A wire network of eight cells at flux 1/6 per square

· 1 · 2 3
4 5 5 6 ·
7 5 5 6 6
8 · 5 · 6

Equal digits mark the unit squares of one cell, and thin wires follow the cells' outlines. With f = 1/6 flux quanta per square, bound the lowest eigenvalue λ of (−i d/ds − a)², where a is the vector potential along a wire and junctions are Kirchhoff. In a superconductor, λ sets the Little–Parks shift of Tc.

Bounds are rounded outwards (lower ones down, upper ones up). Percentages come from the printed bounds.

From the picture's lower left corner, the junctions are at A(4, 4), B(1, 3), C(2, 3), D(3, 3), E(4, 3), F(0, 2), G(1, 2), H(0, 1), I(1, 1), J(3, 1). A ring of length P whose flux is δ from an integer costs at least (2πδ/P)². Share out each wire's kinetic energy among rings:

cells enclosed | wires | P | flux | level | share | share×level ≥
1 | BC BC′ | 4 | 1/6 | π²/144 | 1/2 | 0.0342
3 | AE AE′ | 4 | 1/6 | π²/144 | 1/2 | 0.0342
4 | BF BG FG | 4 | 1/6 | π²/144 | 1/4 | 0.0171
6 | DE DJ EJ | 10 | 2/3 | π²/225 | 1/2 | 0.0219
7 | FG FH GI HI | 4 | 1/6 | π²/144 | 1/4 | 0.0171
8 | HI HI′ | 4 | 1/6 | π²/144 | 1/4 | 0.0171
2, 3 | AD AE′ DE | 6 | 1/3 | π²/81 | 1/4 | 0.0304
4, 7 | BF BG FH GI HI | 6 | 1/3 | π²/81 | 1/4 | 0.0304
5, 6 | BC BG CD DE EJ GI IJ | 16 | 3/2 | π²/256 | 1/4 | 0.0096
2, 5, 6 | AD AE BC BG CD EJ GI IJ | 18 | 5/3 | π²/729 | 1/4 | 0.0033
1, 4, 5, 7, 8 | BC′ BF CD DJ FH HI′ IJ | 16 | 3/2 | π²/256 | 1/2 | 0.0192

No wire's shares may exceed 1 in all, and each wire collects share×level from every ring through it. The phase θ is for later.

wire | cells beside it | ℓ | θ = 2πf∫x dy | share used | cost per probability
AD | 2 | 2 | −π | 1/2 | 0.0304 + 0.0033 = 0.0337
AE | 2, 3 | 1 | −4π/3 | 3/4 | 0.0342 + 0.0033 = 0.0375
AE′ | 3 | 3 | −5π/3 | 3/4 | 0.0342 + 0.0304 = 0.0646
BC | 1, 5 | 1 | 0 | 1 | 0.0342 + 0.0096 + 0.0033 = 0.0471
BC′ | 1 | 3 | −π/3 | 1 | 0.0342 + 0.0192 = 0.0534
BF | 4 | 2 | 0 | 1 | 0.0171 + 0.0304 + 0.0192 = 0.0667
BG | 4, 5 | 1 | −π/3 | 1 | 0.0171 + 0.0304 + 0.0096 + 0.0033 = 0.0604
CD | 5 | 1 | 0 | 1 | 0.0096 + 0.0033 + 0.0192 = 0.0321
DE | 2, 6 | 1 | 0 | 1 | 0.0219 + 0.0304 + 0.0096 = 0.0619
DJ | 5, 6 | 2 | −2π | 1 | 0.0219 + 0.0192 = 0.0411
EJ | 6 | 7 | −10π/3 | 1 | 0.0219 + 0.0096 + 0.0033 = 0.0348
FG | 4, 7 | 1 | 0 | 1/2 | 0.0171 + 0.0171 = 0.0342
FH | 7 | 1 | 0 | 1 | 0.0171 + 0.0304 + 0.0192 = 0.0667
GI | 5, 7 | 1 | −π/3 | 1 | 0.0171 + 0.0304 + 0.0096 + 0.0033 = 0.0604
HI | 7, 8 | 1 | 0 | 3/4 | 0.0171 + 0.0171 + 0.0304 = 0.0646
HI′ | 8 | 3 | π/3 | 3/4 | 0.0171 + 0.0192 = 0.0363
IJ | 5 | 4 | π/3 | 1 | 0.0096 + 0.0033 + 0.0192 = 0.0321

The cheapest wire bounds the whole, so λ ≥ 0.0321, set by CD and IJ. From above, London's trial state has constant modulus. If its phase winds (0, 0, 0, 0, 1, 1, 0, 0) times around the cells, its loop currents 2πj obey Kirchhoff's equations, with lengths as resistances and winding − flux as the source:

4j₁ − j₅ = −1/6
4j₂ − j₃ − j₆ = −1/6
−j₂ + 4j₃ = −1/6
4j₄ − j₅ − j₇ = −1/6
−j₁ − j₄ + 10j₅ − 2j₆ − j₇ = 1 − 5/6
−j₂ − 2j₅ + 10j₆ = 1 − 2/3
−j₄ − j₅ + 4j₇ − j₈ = −1/6
−j₇ + 4j₈ = −1/6

Thus j ≈ (−0.04019, −0.04762, −0.05357, −0.05752, 0.00592, 0.02975, −0.06932, −0.05900), and Σj×(right side) ≈ 0.06544. Times 4π², over the total length 35, this gives λ ≤ 0.07382. The windings (0, 0, 0, 0, 1, 0, 0, 0) give the next-lowest value, 0.1281.

Solving on each wire gives an exact count. The levels below k² number Σ⌊kℓ/π⌋ plus the negative pivots of the Hermitian matrix with diagonal Σ cot kℓ and off-diagonals −Σexp(iθ)/sin kℓ.

Here every kℓ is below π, so only the pivots count.

k | pivots, A to J | count
0.2515 | 6.77, 10.7, 6.58, 8.33, 2.50, 8.98, 6.82, 6.39, 3.01, 0.00042 | 0
0.2516 | 6.77, 10.7, 6.58, 8.33, 2.50, 8.97, 6.82, 6.39, 3.01, −0.0034 | 1

The count gives 0.063252 ≤ λ ≤ 0.063303. The rings reach 51% of that upper bound, and London's exceeds it by 17%.

The three methods at this and other fields:

flux f | rings' bound, best shares | λ | London's bound | windings
1/12 | 0.0257 | 0.0482 to 0.0483 | 0.0546 | (0, 0, 0, 0, 1, 0, 0, 0)
1/6 | 0.0342 | 0.063252 to 0.063303 | 0.0739 | (0, 0, 0, 0, 1, 1, 0, 0)
1/4 | 0.0419 | 0.0759 to 0.0760 | 0.176 | (0, 0, 0, 0, 2, 1, 0, 0)
1/3 | 0.0287 | 0.0997 to 0.0998 | 0.283 | (0, 0, 0, 0, 2, 1, 0, 0)
5/12 | 0.0379 | 0.0988 to 0.0989 | 0.320 | (0, 0, 1, 0, 2, 2, 1, 0)
1/2 | 0.0562 | 0.0888 to 0.0889 | 0.359 | (0, 0, 1, 0, 3, 2, 1, 0)